What an optimal T2′ certificate looks like

Example 1: GaCl at 3.00 Å (singlet), in 6-311G

GaCl, with its nuclei 3.00 Å apart along z. We keep 10 electrons in 41 delocalized RHF/6-311G orbitals, and freeze 38 core electrons. They are named by their main parts. Filled in Hartree–Fock: 1 = σ(Ga–Cl) + s(Cl), 2 = s(Ga), 3 = px(Cl), 4 = py(Cl), 5 = s(Ga) − σ(Ga–Cl) + s(Cl). Empty: 6 = px(Ga), 7 = py(Ga), 8 = σ*(Ga–Cl). Outer (empty, and beyond the valence shells): 9–29 = s, s, s, s, px, py, pz, px, py, pz, px, py, pz, px, py, pz, dxy, dyz, dz², dxz, dx²−y² on Ga; 30–41 = s, s, s, px, py, pz, px, py, pz, px, py, pz on Cl.

H is the Hamiltonian in these orbitals, defined by its integrals rounded to doubles, and E₀ is its lowest singlet energy, in this finite basis and not the continuum. Energies are in millihartree, measured from the Hartree–Fock energy, rounded to −2382.72826 hartree. Hartree–Fock means the solution that our iterations reach, which need not be the lowest. Bounds are proved, rounding errors included, and other numbers are only computed. The bounds are rounded outwards, and the windows between them come from the printed numbers. A solve can stop short of its optimum, usually by under 0.1 millihartree, so two solves of the same program can differ slightly.

A lower bound L comes from a semidefinite program that writes H − L as a sum of squares, plus terms that vanish at this electron number and spin. The P, Q and G conditions supply the squares O†O in which O is a sum of terms a_p a_q (P), of terms a†_p a†_q (Q), or of terms a†_p a_q and a constant (G). The T2′ condition supplies (C + u)†(C + u) + (C + v)(C + v)†, whose three-body parts cancel. Here C is a sum of cubic terms a†_p a_q a_r, and u and v are sums of single annihilators. We use the doublet part of T2′, in which C has spin ½ and is a sum of terms E_pq a_r, where E_pq = a†_p↑ a_q↑ + a†_p↓ a_q↓. The dual program minimizes the energy over one- and two-electron density matrices that give the vanishing terms a zero mean and no allowed square a negative one. No real state need have these relaxed density matrices. A square's mean is a quadratic form in its coefficients, so each condition says that this form's matrix has no negative eigenvalue. To write it, we normal-order the terms with respect to Hartree–Fock, and count distinct products of spin-orbital operators as orthonormal.

An upper bound comes from a trial state, for which we try two or more choices of orbitals and starting point, suggested by a rough solve with T2′, and keep the most promising. Apart from the bound, we compute the state's second-order perturbation correction, from a random sample of its terms if there are too many to sum. After the rough solve, each solve starts near the trial state's density matrices or from an earlier solution, so a relaxed value that hardly affects the lower bound can stay too close to the trial state's.

A selected-CI trial state of about 500,000 determinants in natural orbitals gives E₀ ≤ −103.2, and second-order perturbation theory would lower its energy by 0.07. P, Q and G give E₀ ≥ −121.4, so the window between the bounds is 18.2 wide. Adding T2′ gives E₀ ≥ −104.0, a window of 0.8.

Where the energy is. The pair energy of two occupied orbitals is the mean of the terms of H that move an electron from each into the empty orbitals.
pair (a selection) | in the trial state | relaxed, with P, Q and G | relaxed, with T2′ too
1,1 | −3.7 | −5.4 | −3.7
1,2 | −0.6 | −0.8 | −0.6
1,4 | −6.0 | −7.7 | −6.0
1,5 | −5.7 | −7.1 | −5.8
2,2 | −24.4 | −27.4 | −24.5
2,3 | −0.9 | −1.3 | −0.9
2,5 | −7.8 | −8.8 | −7.8
3,4 | −7.8 | −8.2 | −7.8
3,5 | −8.8 | −9.7 | −8.9
4,4 | −5.0 | −6.2 | −5.0
5,5 | −8.7 | −10.3 | −8.6

Where the slack is. The certificate isn't unique, since a conserved quantity such as N̂ times an annihilator can be moved between C and u and v. We move all of those out of C, which makes its coefficients traceless. A block's weight is the sum of its squared coefficients, its rank counts its orthogonal squares that weigh over 1 millihartree, and its slack is the mean of its squares in the trial state. The slacks add up to the window, apart from rounding. A spin multiplet of squares counts once in the rank, and in full in the weight. With T2′, the ranks can depend on how many squares our solver starts with, and need not be what the optimum requires. With P, Q and G alone:
block | rank | weight | slack
singlet P | 688 | 790000 | 1.75
triplet P | 566 | 660000 | 3.09
singlet Q | 11 | 1500 | 2.31
triplet Q | 4 | 320 | 0.18
singlet G | 492 | 1900000 | 7.73
triplet G | 449 | 1900000 | 3.05
With T2′:
block | rank | weight | slack
singlet P | 344 | 30000 | 0.02
triplet P | 310 | 35000 | 0.01
singlet Q | 8 | 510 | 0.04
triplet Q | 0 | under 1 | 0.00
singlet G | 238 | 11000 | 0.02
triplet G | 236 | 11000 | 0.02
T2′ | 60 | 3600000 | 0.54

Dressed annihilators. The Hartree–Fock state is annihilated by a_s if s is empty and by a†_s if s is filled. So call a_s the leading term of s, in u if s is empty and in v if it is filled. Let Z be the Gram matrix of the T2′ squares' coefficients, shared equally between the two spins, and let W be its block on the leading terms. Column s of Z W⁻¹ defines a square τ_s with the coefficient 1 on the leading term of s and 0 on the other leading terms. With no repulsion, W could be f − μ on the empty orbitals and μ − f on the filled ones, for the Fock matrix f and a Fermi level μ. The table compares them, for the valence orbitals and one outer orbital of each type. It then gives, in thousandths, the trial state's mean of the leading term's square alone (n_s or 1 − n_s, for one spin), its mean of τ_s, and the mean of τ_s at the relaxed density matrices of P, Q and G, where a negative value is a violation. We start the solver with each W_ss near |f_ss − μ|. We stop it once the bound has settled, so a W_ss that hardly affects the bound can still be well off its optimal value.
orbital (a selection) | f_ss | W_ss | leading term alone | τ_s | τ_s, relaxed
1 | −954 | 564 | 4.7 | 0.03 | −2.4
2 | −503 | 157 | 39.4 | 0.14 | −9.0
3 | −363 | 30 | 11.5 | 0.30 | 0.3
4 | −363 | 30 | 11.5 | 0.31 | 0.3
5 | −356 | 43 | 26.1 | 1.21 | −31.5
6 | −4 | 19 | 19.0 | 0.35 | −1.5
7 | −4 | 19 | 19.0 | 0.35 | −1.5
8 | 48 | 59 | 24.0 | 0.67 | −16.2
9 | 15682 | 15560 | 1.7 | 0.02 | 0.0
13 | 725 | 629 | 1.6 | 0.01 | −0.1
25 | 1845 | 1559 | 0.0 | 0.00 | 0.0
30 | 27094 | 26940 | 3.5 | 0.02 | −0.8
33 | 1062 | 1034 | 6.7 | 0.02 | −1.2

Off the diagonal:
orbitals (a selection) | f_st | W_st
10,11 (empty) | 374879 | 374198
31,32 (empty) | 89032 | 88916
20,23 (empty) | 83779 | 82948
11,12 (empty) | −83561 | −83308

Double excitations. If the state has the amplitude t on the excitation i↑ j↓ → a↑ b↓, then to first order τ_a needs the term −t E_bj a_i and τ_i the term t E_jb a_a, in order to vanish on it. First-order perturbation theory with the diagonal of f gives t = −(ai|bj)/Δ, where Δ = f_aa + f_bb − f_ii − f_jj. The trial state's counterpart is ⟨a†_a↑ a†_b↓ a_j↓ a_i↑⟩.
i,j → a,b (a selection) | (ai|bj) | Δ | first-order t | trial state | coefficient in τ_a | in τ_i
1,1 → 30,30 | 57 | 56096 | −0.001 | −0.017 | 0.012 | −0.013
1,5 → 30,35 | 42 | 29511 | −0.001 | −0.015 | 0.014 | −0.012
2,2 → 6,13 | 30 | 1727 | −0.017 | −0.030 | 0.036 | −0.026
2,2 → 7,7 | 63 | 998 | −0.063 | −0.099 | 0.058 | −0.111
2,2 → 8,8 | 57 | 1102 | −0.052 | −0.067 | 0.041 | −0.096
2,2 → 8,15 | 27 | 1765 | −0.015 | −0.023 | 0.035 | −0.025
2,5 → 8,8 | 6 | 955 | −0.006 | −0.017 | 0.006 | −0.017
3,3 → 6,6 | 7 | 718 | −0.010 | −0.012 | 0.003 | −0.008
3,3 → 33,33 | 68 | 2850 | −0.024 | −0.041 | 0.042 | −0.030
3,5 → 33,35 | −42 | 2888 | 0.015 | 0.022 | −0.023 | 0.016
4,3 → 34,33 | 52 | 2850 | −0.018 | −0.028 | 0.029 | −0.024
4,4 → 30,30 | 25 | 54914 | 0.000 | −0.012 | 0.012 | −0.008
4,4 → 34,7 | −15 | 1784 | 0.008 | 0.015 | −0.014 | 0.014
4,5 → 7,8 | −14 | 763 | 0.018 | 0.025 | −0.004 | 0.017
5,1 → 8,8 | −10 | 1406 | 0.007 | 0.012 | −0.006 | 0.016
5,1 → 8,30 | −27 | 28452 | 0.001 | 0.012 | −0.012 | 0.020
5,2 → 7,7 | 19 | 851 | −0.022 | −0.038 | 0.022 | −0.028
5,3 → 8,33 | 31 | 1829 | −0.017 | −0.024 | 0.027 | −0.040
5,5 → 7,7 | 8 | 704 | −0.011 | −0.018 | 0.012 | −0.011
5,5 → 8,8 | 52 | 808 | −0.064 | −0.085 | 0.088 | −0.132
5,5 → 8,35 | −26 | 1867 | 0.014 | 0.020 | −0.009 | 0.020
5,5 → 35,35 | 47 | 2926 | −0.016 | −0.025 | 0.028 | −0.014

Other terms. These are the largest coefficients of E_pq a_r in some of the τ_s. Before each we give the integral (sr|pq), to which its product with a†_s contributes.

τ_2:
p,q,r | (sr|pq) | coefficient
26,26,2 | 425 | −0.13
28,28,2 | 425 | −0.12
15,8,8 | 18 | −0.12
2,7,7 | 63 | −0.11
2,6,6 | 63 | −0.11
29,29,2 | 424 | −0.11
9,14,7 | −46 | 0.10
9,13,6 | −46 | 0.10

τ_8:
p,q,r | (sr|pq) | coefficient
1,1,5 | 109 | 0.40
3,3,5 | 90 | 0.36
4,4,5 | 90 | 0.36
30,30,5 | 89 | 0.31
37,37,5 | 94 | 0.29
36,36,5 | 94 | 0.29
25,25,5 | −50 | −0.28
29,29,5 | −50 | −0.28

How the squares rebuild H. The term a†_s↑ a†_p↓ a_q↓ a_r↑ has the coefficient (sr|pq) in H. The T2′ squares supply it through products of a cubic term with a single operator from u or v, which can carry any of the four indices, and through products of two cubic terms. Up to rounding, the parts in each row add up to the integral.
integral (a selection) | value | single s | single r | single p | single q | two cubic terms | P | Q and G
(1,3|1,3) | 108 | 17 | 2 | 17 | 2 | 2 | 0 | 68
(1,3|31,39) | −81 | −29 | −4 | −9 | −18 | −7 | −13 | −1
(1,5|31,41) | −73 | −28 | −4 | −5 | −17 | −6 | −14 | 0
(1,32|30,32) | −159 | −6 | −67 | 1 | −79 | −1 | −3 | −4
(1,32|31,32) | 179 | 13 | 55 | −2 | 98 | 0 | 6 | 9
(4,34|4,34) | 68 | 1 | 24 | 1 | 24 | 8 | 1 | 7
(10,11|10,11) | 3511 | 822 | 855 | 822 | 855 | 54 | 89 | 13
(10,11|19,22) | 1900 | 617 | 651 | 274 | 268 | 57 | 28 | 5

Example 2: GaCl at 2.55 Å (singlet), in aug-cc-pVDZ

The definitions and methods carry over from above, with every symbol now referring to this example.

GaCl, with its nuclei 2.55 Å apart along z. We keep 10 electrons in 44 localized RHF/aug-cc-pVDZ orbitals, and freeze 38 core electrons. Filled in Hartree–Fock: 1 = s(Ga), 2 = σ(Ga–Cl), 3 = s(Cl), 4 = px(Cl), 5 = py(Cl). Empty: 6 = px(Ga), 7 = py(Ga), 8 = σ*(Ga–Cl). Outer (empty, and beyond the valence shells): 9–26 = s, s′, px, py, pz, px′, py′, pz′, dxy, dyz, dz², dxz, dx²−y², dxy′, dyz′, dz²′, dxz′, dx²−y²′ on Ga; 27–44 = s, s′, px, py, pz, px′, py′, pz′, dxy, dyz, dz², dxz, dx²−y², dxy′, dyz′, dz²′, dxz′, dx²−y²′ on Cl.

Energies are in millihartree, measured from the Hartree–Fock energy, rounded to −2382.78675 hartree.

A selected-CI trial state of about 2 million determinants in natural orbitals gives E₀ ≤ −220.3, and second-order perturbation theory would lower its energy by 0.79. P, Q and G give E₀ ≥ −274.6, so the window between the bounds is 54.3 wide. Adding T2′ gives E₀ ≥ −223.1, a window of 2.8.

Where the energy is.
pair (a selection) | in the trial state | relaxed, with P, Q and G | relaxed, with T2′ too
1,1: s(Ga), s(Ga) | −30.5 | −34.2 | −30.7
1,2: s(Ga), σ(Ga–Cl) | −5.4 | −7.7 | −5.5
1,3: s(Ga), s(Cl) | −0.7 | −0.9 | −0.7
1,4: s(Ga), px(Cl) | −1.9 | −2.4 | −2.0
2,2: σ(Ga–Cl), σ(Ga–Cl) | −15.3 | −23.2 | −15.5
2,3: σ(Ga–Cl), s(Cl) | −8.3 | −9.8 | −8.4
2,5: σ(Ga–Cl), py(Cl) | −21.4 | −24.7 | −21.7
3,3: s(Cl), s(Cl) | −12.4 | −21.4 | −12.6
3,5: s(Cl), py(Cl) | −15.8 | −19.9 | −16.0
4,4: px(Cl), px(Cl) | −16.7 | −21.6 | −16.9
4,5: px(Cl), py(Cl) | −26.2 | −28.5 | −26.5

Where the slack is. With P, Q and G alone:
block | rank | weight | slack
singlet P | 760 | 57000 | 9.89
triplet P | 669 | 120000 | 9.10
singlet Q | 11 | 1000 | 4.49
triplet Q | 0 | under 1 | 0.00
singlet G | 215 | 35000 | 20.27
triplet G | 161 | 17000 | 10.39
With T2′:
block | rank | weight | slack
singlet P | 376 | 23000 | 0.07
triplet P | 347 | 36000 | 0.03
singlet Q | 1 | 77 | 0.02
triplet Q | 0 | under 1 | 0.00
singlet G | 54 | 2300 | 0.32
triplet G | 67 | 2200 | 0.01
T2′ | 60 | 47000 | 2.17

Dressed annihilators. Here W is nearly singular, so in forming the τ_s we don't count the leading terms of 6 and 7.
orbital (a selection) | f_ss | W_ss | leading term alone | τ_s | τ_s, relaxed
1 s(Ga) | −447 | 206 | 48.1 | 0.31 | −11.1
2 σ(Ga–Cl) | −598 | 290 | 25.8 | 0.45 | −9.4
3 s(Cl) | −831 | 480 | 15.3 | 0.32 | −10.2
4 px(Cl) | −403 | 122 | 27.3 | 0.61 | −4.2
5 py(Cl) | −403 | 122 | 27.3 | 0.61 | −4.2
6 px(Ga) | 31 | 8 | 20.9 | – | –
7 py(Ga) | 31 | 8 | 20.9 | – | –
8 σ*(Ga–Cl) | 128 | 85 | 19.8 | 0.60 | −12.6
9 outer s(Ga) | 388 | 316 | 1.7 | 0.05 | 0.1
11 outer px(Ga) | 385 | 334 | 1.3 | 0.02 | 0.0
17 outer dxy(Ga) | 548 | 472 | 0.2 | 0.01 | −0.1
27 outer s(Cl) | 697 | 582 | 3.3 | 0.05 | −0.6
29 outer px(Cl) | 507 | 421 | 5.4 | 0.08 | −0.8
35 outer dxy(Cl) | 857 | 726 | 9.0 | 0.09 | −3.3

Off the diagonal:
orbitals (a selection) | f_st | W_st
2,3 (occupied) | −255 | 209
1,2 (occupied) | −83 | 62
31,34 (empty) | −464 | −379
35,40 (empty) | −446 | −383
36,41 (empty) | −416 | −357
27,28 (empty) | −410 | −346

Double excitations.
i,j → a,b (a selection) | (ai|bj) | Δ | first-order t | trial state | coefficient in τ_a | in τ_i
1,1 → 6,6: s(Ga), s(Ga) → px(Ga), px(Ga) | 69 | 956 | −0.072 | −0.112 | – | −0.107
1,1 → 7,12: s(Ga), s(Ga) → py(Ga), outer py(Ga) | −31 | 1310 | 0.024 | 0.029 | – | 0.024
1,1 → 8,8: s(Ga), s(Ga) → σ*(Ga–Cl), σ*(Ga–Cl) | 53 | 1150 | −0.046 | −0.065 | 0.045 | −0.076
1,1 → 9,9: s(Ga), s(Ga) → outer s(Ga), outer s(Ga) | 35 | 1670 | −0.021 | −0.023 | 0.038 | −0.022
2,2 → 8,8: σ(Ga–Cl), σ(Ga–Cl) → σ*(Ga–Cl), σ*(Ga–Cl) | 59 | 1452 | −0.041 | −0.053 | 0.072 | −0.056
2,2 → 36,36: σ(Ga–Cl), σ(Ga–Cl) → outer dyz(Cl), outer dyz(Cl) | 67 | 2892 | −0.023 | −0.026 | 0.029 | −0.025
2,2 → 37,37: σ(Ga–Cl), σ(Ga–Cl) → outer dz²(Cl), outer dz²(Cl) | 79 | 2940 | −0.027 | −0.031 | 0.034 | −0.030
3,3 → 36,36: s(Cl), s(Cl) → outer dyz(Cl), outer dyz(Cl) | 62 | 3358 | −0.018 | −0.021 | 0.022 | −0.023
3,3 → 37,37: s(Cl), s(Cl) → outer dz²(Cl), outer dz²(Cl) | 65 | 3406 | −0.019 | −0.023 | 0.024 | −0.025
4,2 → 6,8: px(Cl), σ(Ga–Cl) → px(Ga), σ*(Ga–Cl) | 20 | 1160 | −0.017 | −0.023 | – | −0.027
4,2 → 29,8: px(Cl), σ(Ga–Cl) → outer px(Cl), σ*(Ga–Cl) | 35 | 1636 | −0.021 | −0.021 | 0.026 | −0.020
4,4 → 35,35: px(Cl), px(Cl) → outer dxy(Cl), outer dxy(Cl) | 83 | 2520 | −0.033 | −0.037 | 0.040 | −0.032
5,2 → 36,37: py(Cl), σ(Ga–Cl) → outer dyz(Cl), outer dz²(Cl) | −48 | 2721 | 0.018 | 0.019 | −0.021 | 0.017
5,2 → 39,36: py(Cl), σ(Ga–Cl) → outer dx²−y²(Cl), outer dyz(Cl) | 48 | 2706 | −0.018 | −0.020 | 0.023 | −0.017
5,4 → 30,29: py(Cl), px(Cl) → outer py(Cl), outer px(Cl) | 43 | 1820 | −0.024 | −0.021 | 0.025 | −0.017
5,4 → 36,38: py(Cl), px(Cl) → outer dyz(Cl), outer dxz(Cl) | 57 | 2502 | −0.023 | −0.025 | 0.028 | −0.023
5,5 → 30,30: py(Cl), py(Cl) → outer py(Cl), outer py(Cl) | 57 | 1820 | −0.031 | −0.030 | 0.034 | −0.021
5,5 → 36,36: py(Cl), py(Cl) → outer dyz(Cl), outer dyz(Cl) | 81 | 2502 | −0.032 | −0.037 | 0.040 | −0.034

Other terms.

τ_1, led by s(Ga):
p,q,r | (sr|pq) | coefficient
9,11,6: outer s(Ga), outer px(Ga), px(Ga) | 45 | −0.14
9,12,7: outer s(Ga), outer py(Ga), py(Ga) | 45 | −0.14
6,6,1: px(Ga), px(Ga), s(Ga) | 323 | −0.11
7,7,1: py(Ga), py(Ga), s(Ga) | 323 | −0.11
1,7,7: s(Ga), py(Ga), py(Ga) | 69 | −0.11
1,6,6: s(Ga), px(Ga), px(Ga) | 69 | −0.11
22,6,7: outer dxy′(Ga), px(Ga), py(Ga) | 28 | −0.10
22,7,6: outer dxy′(Ga), py(Ga), px(Ga) | 28 | −0.10

τ_2, led by σ(Ga–Cl):
p,q,r | (sr|pq) | coefficient
1,1,8: s(Ga), s(Ga), σ*(Ga–Cl) | 43 | −0.14
37,37,8: outer dz²(Cl), outer dz²(Cl), σ*(Ga–Cl) | −93 | 0.12
38,38,8: outer dxz(Cl), outer dxz(Cl), σ*(Ga–Cl) | −95 | 0.12
36,36,8: outer dyz(Cl), outer dyz(Cl), σ*(Ga–Cl) | −95 | 0.12
9,9,8: outer s(Ga), outer s(Ga), σ*(Ga–Cl) | 22 | −0.12
6,6,8: px(Ga), px(Ga), σ*(Ga–Cl) | 29 | −0.12
7,7,8: py(Ga), py(Ga), σ*(Ga–Cl) | 29 | −0.12
39,39,8: outer dx²−y²(Cl), outer dx²−y²(Cl), σ*(Ga–Cl) | −91 | 0.11

τ_8, led by σ*(Ga–Cl):
p,q,r | (sr|pq) | coefficient
1,1,8: s(Ga), s(Ga), σ*(Ga–Cl) | 304 | 0.27
6,6,8: px(Ga), px(Ga), σ*(Ga–Cl) | 272 | 0.19
7,7,8: py(Ga), py(Ga), σ*(Ga–Cl) | 272 | 0.19
13,13,8: outer pz(Ga), outer pz(Ga), σ*(Ga–Cl) | 250 | 0.15
12,12,8: outer py(Ga), outer py(Ga), σ*(Ga–Cl) | 234 | 0.15
11,11,8: outer px(Ga), outer px(Ga), σ*(Ga–Cl) | 234 | 0.15
9,9,8: outer s(Ga), outer s(Ga), σ*(Ga–Cl) | 244 | 0.14
17,17,8: outer dxy(Ga), outer dxy(Ga), σ*(Ga–Cl) | 253 | 0.13

τ_39, led by outer dx²−y²(Cl):
p,q,r | (sr|pq) | coefficient
3,4,4: s(Cl), px(Cl), px(Cl) | 71 | 0.06
3,5,5: s(Cl), py(Cl), py(Cl) | −71 | −0.06
4,3,4: px(Cl), s(Cl), px(Cl) | 71 | 0.05
5,3,5: py(Cl), s(Cl), py(Cl) | −71 | −0.05
39,4,4: outer dx²−y²(Cl), px(Cl), px(Cl) | 83 | 0.04
39,5,5: outer dx²−y²(Cl), py(Cl), py(Cl) | 83 | 0.04
29,27,4: outer px(Cl), outer s(Cl), px(Cl) | 36 | 0.03
30,27,5: outer py(Cl), outer s(Cl), py(Cl) | −36 | −0.03

How the squares rebuild H.
integral (a selection) | value | single s | single r | single p | single q | two cubic terms | P | Q and G
(2,4|2,4) | 46 | 12 | 6 | 12 | 6 | 0 | 1 | 8
(3,5|3,5) | 87 | 31 | 3 | 31 | 3 | 0 | 1 | 19
(3,5|3,36) | 50 | 12 | 1 | 9 | 24 | 1 | 0 | 3
(3,5|27,30) | 41 | 21 | 4 | 2 | 5 | 6 | 0 | 2
(3,5|39,5) | −71 | −3 | −7 | −40 | −4 | −5 | 0 | −11
(5,30|36,41) | 42 | 4 | 14 | 0 | 18 | 3 | 2 | 2
(5,35|5,35) | 83 | 4 | 28 | 4 | 28 | 3 | 5 | 11
(5,36|5,36) | 81 | 4 | 27 | 4 | 27 | 4 | 5 | 10
(5,39|30,44) | 44 | 3 | 19 | 1 | 10 | 4 | 2 | 5
(29,32|29,32) | 50 | 0 | 1 | 0 | 1 | 10 | 37 | 0
(31,34|31,34) | 57 | 0 | 2 | 0 | 2 | 22 | 30 | 1